Pair creation of bosons on a graph of six sites and seven bonds

The a are boson annihilation operators. Enclose the lowest eigenvalue E₀ of
  (a) H = 14a₁†a₁ + 14a₂†a₂ + 14a₃†a₃ + 14a₄†a₄ + 11a₅†a₅ + 11a₆†a₆ + (2a₁a₂ + 2a₁a₃ + 2a₂a₄ + 2a₂a₅ + 2a₃a₄ + 2a₃a₅ + 2a₅a₆ + h.c.)
  (b) H = 9a₁†a₁ + 11a₂†a₂ + 11a₃†a₃ + 9a₄†a₄ + 9a₅†a₅ + 9a₆†a₆ + (2a₁a₂ + 2a₁a₃ + 2a₂a₄ + 2a₂a₅ + 2a₃a₄ + 2a₃a₅ + 2a₅a₆ + h.c.)
  (c) H = 10a₁†a₁ + 11a₂†a₂ + 9a₃†a₃ + 10a₄†a₄ + 11a₅†a₅ + 10a₆†a₆ + (2a₁a₂ + 4a₁a₃ + 2a₂a₄ + 2a₂a₅ + 4a₃a₄ + 2a₃a₅ + 3a₅a₆ + h.c.)

Bounds are rounded outwards (lower ones down, upper ones up). Percentages come from the rounded numbers as printed.

(a) Write |A|² for A†A, and share each pair term between the squares of its two sites:
  |13a₁ + a₂† + a₃†|² = 2 + 169a₁†a₁ + a₂†a₂ + a₃†a₃ + (13a₁a₂ + 13a₁a₃ + a₃†a₂ + h.c.)
  |a₁† + 13a₂ + a₄† + a₅†|² = 3 + a₁†a₁ + 169a₂†a₂ + a₄†a₄ + a₅†a₅ + (13a₁a₂ + a₄†a₁ + a₅†a₁ + 13a₂a₄ + 13a₂a₅ + a₅†a₄ + h.c.)
  |a₁† + 13a₃ + a₄† + a₅†|² = 3 + a₁†a₁ + 169a₃†a₃ + a₄†a₄ + a₅†a₅ + (13a₁a₃ + a₄†a₁ + a₅†a₁ + 13a₃a₄ + 13a₃a₅ + a₅†a₄ + h.c.)
  |a₂† + a₃† + 13a₄|² = 2 + a₂†a₂ + a₃†a₃ + 169a₄†a₄ + (a₃†a₂ + 13a₂a₄ + 13a₃a₄ + h.c.)
  |a₂† + a₃† + 10a₅ + a₆†|² = 3 + a₂†a₂ + a₃†a₃ + 100a₅†a₅ + a₆†a₆ + (a₃†a₂ + 10a₂a₅ + a₆†a₂ + 10a₃a₅ + a₆†a₃ + 10a₅a₆ + h.c.)
  |a₅† + 10a₆|² = 1 + a₅†a₅ + 100a₆†a₆ + (10a₅a₆ + h.c.)
Subtracting these from H with weights 1/13, 1/13, 1/13, 1/13, 1/10, 1/10 leaves R, where
  130R = −152 + 110a₁†a₁ + 97a₂†a₂ + 97a₃†a₃ + 110a₄†a₄ + 97a₅†a₅ + 117a₆†a₆ − (20a₄†a₁ + 20a₅†a₁ + 33a₃†a₂ + 13a₆†a₂ + 13a₆†a₃ + 20a₅†a₄ + h.c.).
Its quadratic part is diagonally dominant, hence nonnegative, so E₀ ≥ −76/65 ≥ −1.1693.

For an upper bound, take (13 − a₁†a₂† − a₁†a₃† − a₂†a₄† − a₂†a₅† − a₃†a₄† − a₃†a₅† − a₅†a₆†)|0⟩. With amplitudes v₀ and vᵢⱼ, pair couplings g and frequencies ω, the energy is 2v₀Σ gᵢⱼvᵢⱼ + Σ (ωᵢ + ωⱼ)vᵢⱼ² over the squared norm. So ⟨H⟩ = [26·(−14) + 28 + 28 + 28 + 25 + 28 + 25 + 22]/176 = −45/44 ≤ −1.0227.

Hence −1.1693 ≤ E₀ ≤ −1.0227, a gap of 14% of the trial energy's depth below the vacuum (at 0). Numerically (uncertified) E₀ ≈ −1.1122, so the upper bound has 61% of the slack.

(b) Take
  |8a₁ + a₂† + a₃†|² = 2 + 64a₁†a₁ + a₂†a₂ + a₃†a₃ + (8a₁a₂ + 8a₁a₃ + a₃†a₂ + h.c.)
  |a₁† + 10a₂ + a₄† + a₅†|² = 3 + a₁†a₁ + 100a₂†a₂ + a₄†a₄ + a₅†a₅ + (10a₁a₂ + a₄†a₁ + a₅†a₁ + 10a₂a₄ + 10a₂a₅ + a₅†a₄ + h.c.)
  |a₁† + 10a₃ + a₄† + a₅†|² = 3 + a₁†a₁ + 100a₃†a₃ + a₄†a₄ + a₅†a₅ + (10a₁a₃ + a₄†a₁ + a₅†a₁ + 10a₃a₄ + 10a₃a₅ + a₅†a₄ + h.c.)
  |a₂† + a₃† + 8a₄|² = 2 + a₂†a₂ + a₃†a₃ + 64a₄†a₄ + (a₃†a₂ + 8a₂a₄ + 8a₃a₄ + h.c.)
  |a₂† + a₃† + 8a₅ + a₆†|² = 3 + a₂†a₂ + a₃†a₃ + 64a₅†a₅ + a₆†a₆ + (a₃†a₂ + 8a₂a₅ + a₆†a₂ + 8a₃a₅ + a₆†a₃ + 8a₅a₆ + h.c.)
  |a₅† + 8a₆|² = 1 + a₅†a₅ + 64a₆†a₆ + (8a₅a₆ + h.c.)
Subtracting these from H with weights 1/8, 1/10, 1/10, 1/8, 1/8, 1/8 leaves R, where
  40R = −64 + 32a₁†a₁ + 25a₂†a₂ + 25a₃†a₃ + 32a₄†a₄ + 27a₅†a₅ + 35a₆†a₆ − (8a₄†a₁ + 8a₅†a₁ + 15a₃†a₂ + 5a₆†a₂ + 5a₆†a₃ + 8a₅†a₄ + h.c.).
Its quadratic part is diagonally dominant, hence nonnegative, so E₀ ≥ −8/5 = −1.6.

For an upper bound, take (10 − a₁†a₂† − a₁†a₃† − a₂†a₄† − a₂†a₅† − a₃†a₄† − a₃†a₅† − a₅†a₆†)|0⟩. So ⟨H⟩ = [20·(−14) + 20 + 20 + 20 + 20 + 20 + 20 + 18]/107 = −142/107 ≤ −1.3271.

Hence −1.6 ≤ E₀ ≤ −1.3271, a gap of 21% of the trial energy's depth below the vacuum (at 0). Numerically E₀ ≈ −1.5193, so the upper bound has 70% of the slack.

(c) Take
  |8a₁ + a₂† + 2a₃†|² = 5 + 64a₁†a₁ + a₂†a₂ + 4a₃†a₃ + (8a₁a₂ + 16a₁a₃ + 2a₃†a₂ + h.c.)
  |a₁† + 10a₂ + a₄† + a₅†|² = 3 + a₁†a₁ + 100a₂†a₂ + a₄†a₄ + a₅†a₅ + (10a₁a₂ + a₄†a₁ + a₅†a₁ + 10a₂a₄ + 10a₂a₅ + a₅†a₄ + h.c.)
  |2a₁† + 7a₃ + 2a₄† + a₅†|² = 9 + 4a₁†a₁ + 49a₃†a₃ + 4a₄†a₄ + a₅†a₅ + (14a₁a₃ + 4a₄†a₁ + 2a₅†a₁ + 14a₃a₄ + 7a₃a₅ + 2a₅†a₄ + h.c.)
  |a₂† + 2a₃† + 8a₄|² = 5 + a₂†a₂ + 4a₃†a₃ + 64a₄†a₄ + (2a₃†a₂ + 8a₂a₄ + 16a₃a₄ + h.c.)
  |2a₂† + 2a₃† + 20a₅ + 3a₆†|² = 17 + 4a₂†a₂ + 4a₃†a₃ + 400a₅†a₅ + 9a₆†a₆ + (4a₃†a₂ + 40a₂a₅ + 6a₆†a₂ + 40a₃a₅ + 6a₆†a₃ + 60a₅a₆ + h.c.)
  |a₅† + 6a₆|² = 1 + a₅†a₅ + 36a₆†a₆ + (6a₅a₆ + h.c.)
Subtracting these from H with weights 1/8, 1/10, 1/7, 1/8, 1/40, 1/4 leaves R, where
  280R = −983 + 372a₁†a₁ + 182a₂†a₂ + 252a₃†a₃ + 372a₄†a₄ + 142a₅†a₅ + 217a₆†a₆ − (188a₄†a₁ + 108a₅†a₁ + 168a₃†a₂ + 42a₆†a₂ + 42a₆†a₃ + 108a₅†a₄ + h.c.).
The quadratic part of 280R is 7|−4a₂ + 6a₃ − a₆|² + 70|a₂ − a₆|² + 140|a₆|² + (2/71)|−54a₁ − 54a₄ + 71a₅|² + (20/1491)|147a₁ − 137a₄|² + (800/21)|a₄|², so E₀ ≥ −983/280 ≥ −3.5108.

For an upper bound, take (11 − a₁†a₂† − 2a₁†a₃† − a₂†a₄† − a₂†a₅† − 2a₃†a₄† − a₃†a₅† − a₅†a₆†)|0⟩. So ⟨H⟩ = [22·(−27) + 21 + 19·4 + 21 + 22 + 19·4 + 20 + 21]/134 = −337/134 ≤ −2.5149.

Hence −3.5108 ≤ E₀ ≤ −2.5149, a gap of 40% of the trial energy's depth below the vacuum (at 0). Numerically E₀ ≈ −3.3190, so the upper bound has 81% of the slack.